Cutting a C₂₀H₁₆ hydrocarbon with three hexagons into fragments: lower bounds in the Hubbard model

The molecule is C₂₀H₁₆, with the SMILES C(C1=CC=CC=C1)=C1C=CC(=CC2=CC=CC=C2)C=C1. Its 20 carbons, numbered in that order, have one π orbital each, and the 22 bonds are 1–2–…–7, 8–9–…–18, 19–20, 1–8, 2–7, 8–20, 11–19 and 13–18. The Hamiltonian is H = −t Σ hᵢⱼ + U Σ nᵢ↑nᵢ↓, where hᵢⱼ = Σσ (c†ᵢσ cⱼσ + h.c.) hops along a bond. Here t = 1 and U = 8, so energies are in units of t.

We bound E₀, the lowest energy of this finite lattice model with 20 π electrons, using interacting pieces of at most six atoms.

Bounds are rounded outwards (lower ones down, upper ones up). Gaps and percentages come from the printed numbers.

From above, the best determinant found, which breaks spin symmetry with |n↑ − n↓| up to 0.94, gives −5.393 and a matrix-product state of bond dimension 300 gives E₀ ≤ −7.068, with a hopping energy of −13.5. For a lower bound, put xᵢ = nᵢ − 1 and qᵢ = xᵢ²/2. Since Σxᵢ = 0, the on-site terms equal 8Σqᵢ. If H is cut into pieces, E₀ is at least the sum of their lowest eigenvalues, each taken over all electron numbers N and spins S (Anderson's bound).

Start with the stars (an atom and its neighbours). Each term is shared equally among those of the 20 pieces that contain it. Like pieces share a row.

piece | how many | N, S | energy ≥
−(1/2)(h₁₂ + h₂₃ + h₂₇) + (8/3)(q₁ + q₃ + q₇) + 2q₂ | 4 | 4, 1 | −0.7241
−(1/2)(h₁₂ + h₁₈) + (8/3)q₁ + 2(q₂ + q₈) | 2 | 3, 1/2 | −0.5567
−(1/2)(h₂₃ + h₃₄) + 2q₂ + (8/3)(q₃ + q₄) | 8 | 3, 1/2 | −0.5282
−(1/2)(h₃₄ + h₄₅) + (8/3)(q₃ + q₄ + q₅) | 6 | 3, 1/2 | −0.4988

So E₀ ≥ −4×0.7241 − 2×0.5567 − 8×0.5282 − 6×0.4988 = −11.2282. The pieces' ground states disagree: ⟨h₂₃⟩ is 0.83 in {1, 2, 3, 7} but 1.03 in {2, 3, 4} (the symmetry-averaged trial state has 0.60), and ⟨q₂⟩ is 0.049 in {1, 2, 8} but 0.102 in {1, 2, 3, 7} (the trial state has 0.049). Moving a little of a term to the piece where it contributes the higher energy raises the sum.

The next table tunes the shares, then adds a free-electron piece that spans the whole graph (its minimum is −Σ|one-electron levels|), and then lets overlapping pieces trade terms Sᵢ·Sⱼ, xᵢxⱼ and longer hops that cancel in the sum. A linking piece is a bond that those rings miss, with its neighbours if that makes at most six.

pieces | how many | atoms in each | equal | tuned | free piece | trades | gap/hopping energy | seconds
bonds | 22 | 2 | −19.53 | −19.47 | −17.94 | −17.94 | 81% | 1.5
stars | 20 | 3–4 | −11.23 | −8.93 | −8.93 | −8.75 | 12% | 2.8
connected triples | 28 | 3 | −12.07 | −9.99 | −9.99 | −9.97 | 21% | 3.4
hexagons with linking pieces | 7 | 5–6 | −9.25 | −7.77 | −7.77 | −7.61 | 4.0% | 13
connected sets of four | 38 | 4 | −11.40 | −8.44 | −8.44 | −8.10 | 7.6% | 9.3
bonds with all their neighbours | 22 | 4–5 | −10.58 | −8.09 | −8.09 | −7.86 | 5.9% | 11

For the hexagons with linking pieces, the three steps remove 68%, 0% and 7% of the equal shares' gap.

Here is a whole certificate on the hexagons with linking pieces, with the shares from the column “tuned” rounded. Copies are images under the symmetries of H. A piece's slack is its mean in the symmetry-averaged trial state less its bound.

piece | copies | N, S | energy ≥ | slack
−0.8h₁₂ − 0.25h₁₈ − 0.55(h₂₃ + h₂₇) + 4.05q₁ + 8.5q₂ + 0.75(q₃ + q₇) − 0.1q₈ | 2 | 5, 1/2 | −0.735 | 0.126
−0.2h₁₂ − 0.75h₁₈ − 0.45(h₈₉ + h₈,₂₀) + 3.95q₁ − 0.1q₂ + 7.3q₈ + 0.55(q₉ + q₂₀) | 2 | 4, 1 or 6, 1 | −0.633 | 0.109
−0.45(h₂₃ + h₂₇) − (h₃₄ + h₄₅ + h₅₆ + h₆₇) − 0.4q₂ + 7.25(q₃ + q₇) + 8(q₄ + q₅ + q₆) | 2 | 6, 0 | −1.736 | 0.044
−0.55(h₈₉ + h₈,₂₀ + h₁₀,₁₁ + h₁₁,₁₉) − (h₉,₁₀ + h₁₉,₂₀) + 0.8(q₈ + q₁₁) + 7.45(q₉ + q₁₀ + q₁₉ + q₂₀) | 1 | 6, 0 | −1.585 | 0.168

So E₀ ≥ −2×0.735 − 2×0.633 − 2×1.736 − 1.585 = −7.793. The slacks of all copies add up to 0.726, which is this certificate's gap up to rounding, and 35% of that lies in the piece on {1, 2, 3, 7, 8} and its image. The best entry in the table of all the cuts gives −7.61 ≤ E₀ ≤ −7.068.